Two-sided bounds on the π ionization energies of acetophenone

Acetophenone, C₈H₈O, has the SMILES CC(=O)c1ccccc1, whose order numbers its heavy atoms. Its heavy atoms are held planar, with these (x, y, z) in Å and their images under x → −x: C1 (0, 0.89, −2.59), C2 (0, −0.39, −1.76), O3 (0, −1.48, −2.31), C4 (0, −0.29, −0.26), C5 (0, 0.94, 0.41), C6 (0, 0.98, 1.81), C7 (0, −0.21, 2.54), C8 (0, −1.44, 1.87), C9 (0, −1.48, 0.48), H on C1 (0.88, 1.50, −2.37), H on C1 (0, 0.62, −3.64). The other hydrogens lie on the outer bisectors, with C–H = 1.09 Å. π means odd in x. Ĥ is the Coulomb Hamiltonian of 8 of its 10 valence π electrons (56 electrons in all are frozen) in 8 orbitals: π₂² π₃² π₄² π₅² of Hartree–Fock (RHF) in 6-31G, and the lowest 4 of the 5 virtual π combinations closest to the STO-3G space. Its rounded integrals define a finite-basis problem, not the continuum one. Energies are in eV, with totals counted from E(RHF) = −382.324 Eh. The Fock levels are π₂ −14.27 (16% on C4), π₃ −13.24 (39% on O3), π₄ −9.50 (30% on C8), π₅ −9.40 (32% on C6), π₆ 4.22 (25% on C2), π₇ 6.06, π₈ 7.83 (31% on C2) and π₉ 12.42 (20% on C4). Percentages are uncertified weights of orbitals on atoms and, below, of vectors in excitations i → a of the RHF determinant (only the largest are listed).

ψ is the lowest of 1764 ¹A′ states (in Cs). Bound the vertical ionization energies I₁ ≤ I₂ ≤ …, counted within each symmetry, to ²A″ states of C₈H₈O⁺ in the same orbitals, with trial spaces of up to n + 1 holes and n particles (1h, 2h1p, …) and sharp floors under higher levels. Bounds are rounded outwards. Widths are taken from the printed bounds; other table entries, intermediate steps and diagnostics use unrounded values.

As exceptions, the intervals for I + ε and comparisons between bounds come from the printed numbers. In the tables, the Ritz value θ₁ is an upper bound, and so is rounded up.

A converged Temple bound fixes ψ's energy at −2.3437. Counted from there, Ritz values θ_j are upper bounds on I_j. Let W be the Gram matrix of their residuals, with W₁₁ = σ₁². Let β_m be level m + 1, rounded down after an untimed diagonalization and proved by a Cholesky factorization, so that I_(m+1) ≥ β_m. If θ_m < β_m, the eigenvalues of the m×m matrix θ_j δ_jk − W_jk/√((β_m − θ_j)(β_m − θ_k)) are lower bounds on I₁ to I_m (Lehmann; Temple for m = 1).

²A″ has 2352 states, beginning with 82% π₅ hole, 81% π₄ hole, 67% π₃ hole and 66% π₂ hole, and β₁ = 9.48, β₂ = 12.29 and β₃ = 13.24. The bare π₅ hole has θ = 9.396 + 2.344, and 24% of its variance is from 2h1p terms; its largest part is 6.4% π₂ π₃ π₅ → π₆ π₈. At 5h4p, θ₁ = 9.389, θ₂ = 9.485, W₁₁ = 0.1332, W₂₂ = 0.1291 and |W₁₂| = 0.007294. Temple gives I₁ ≥ 9.389 − 0.1332/(9.48 − 9.389) ≈ 7.92. For m = 2 the diagonal is 9.389 − 0.1332/2.901 = 9.34 and 9.485 − 0.1291/2.805 = 9.44, and the coupling 0.007294/√(2.901×2.805) = 0.00256, so I₁ ≥ 9.34 and I₂ ≥ 9.43.
space | size | ms | θ₁ | σ₁ | I₁ ≥ (m = 1) | I₁ ≥ (m = 2) | I₁ ≥ (m = 3) | I₂ without β₁ | I₃ without β₂
1h | 4 | 12 | 11.74 | 6.76 | – | −91.14 | – | [−71.10, 11.85] | ≤ 15.58
2h1p | 68 | 12 | 10.94 | 5.91 | – | −16.97 | – | [−14.75, 11.04] | ≤ 14.02
3h2p | 412 | 20 | 9.54 | 2.33 | – | 7.52 | 0.08 | [8.05, 9.63] | [8.14, 12.57]
4h3p | 1176 | 170 | 9.45 | 1.57 | −56.13 | 8.57 | 8.79 | [8.86, 9.54] | [9.19, 12.37]
5h4p | 1940 | 690 | 9.390 | 0.365 | 7.922 | 9.343 | 9.354 | [9.450, 9.485] | [12.07, 12.31]
6h5p | 2284 | 1200 | 9.3875 | 0.175 | 9.0567 | 9.3769 | 9.3795 | [9.4746, 9.4829] | [12.262, 12.300]
At 4h3p, m = 3 is 99 times as tight as Temple.

The best bounds, including those from β, compare with Koopmans' theorem (ε is the Fock level, as rounded) as follows, for the distinct tabulated levels enclosed to within 2 eV:
state | largest part | I | width/I | Koopmans' −ε | I + ε
1 ²A″ | 82% π₅ hole | [9.3795, 9.3875] | 0.085% | 9.40 | [−0.0205, −0.0125]
2 ²A″ | 81% π₄ hole | [9.48, 9.4829] | 0.031% | 9.50 | [−0.0200, −0.0171]
3 ²A″ | 67% π₃ hole | [12.29, 12.300] | 0.081% | 13.24 | [−0.950, −0.940]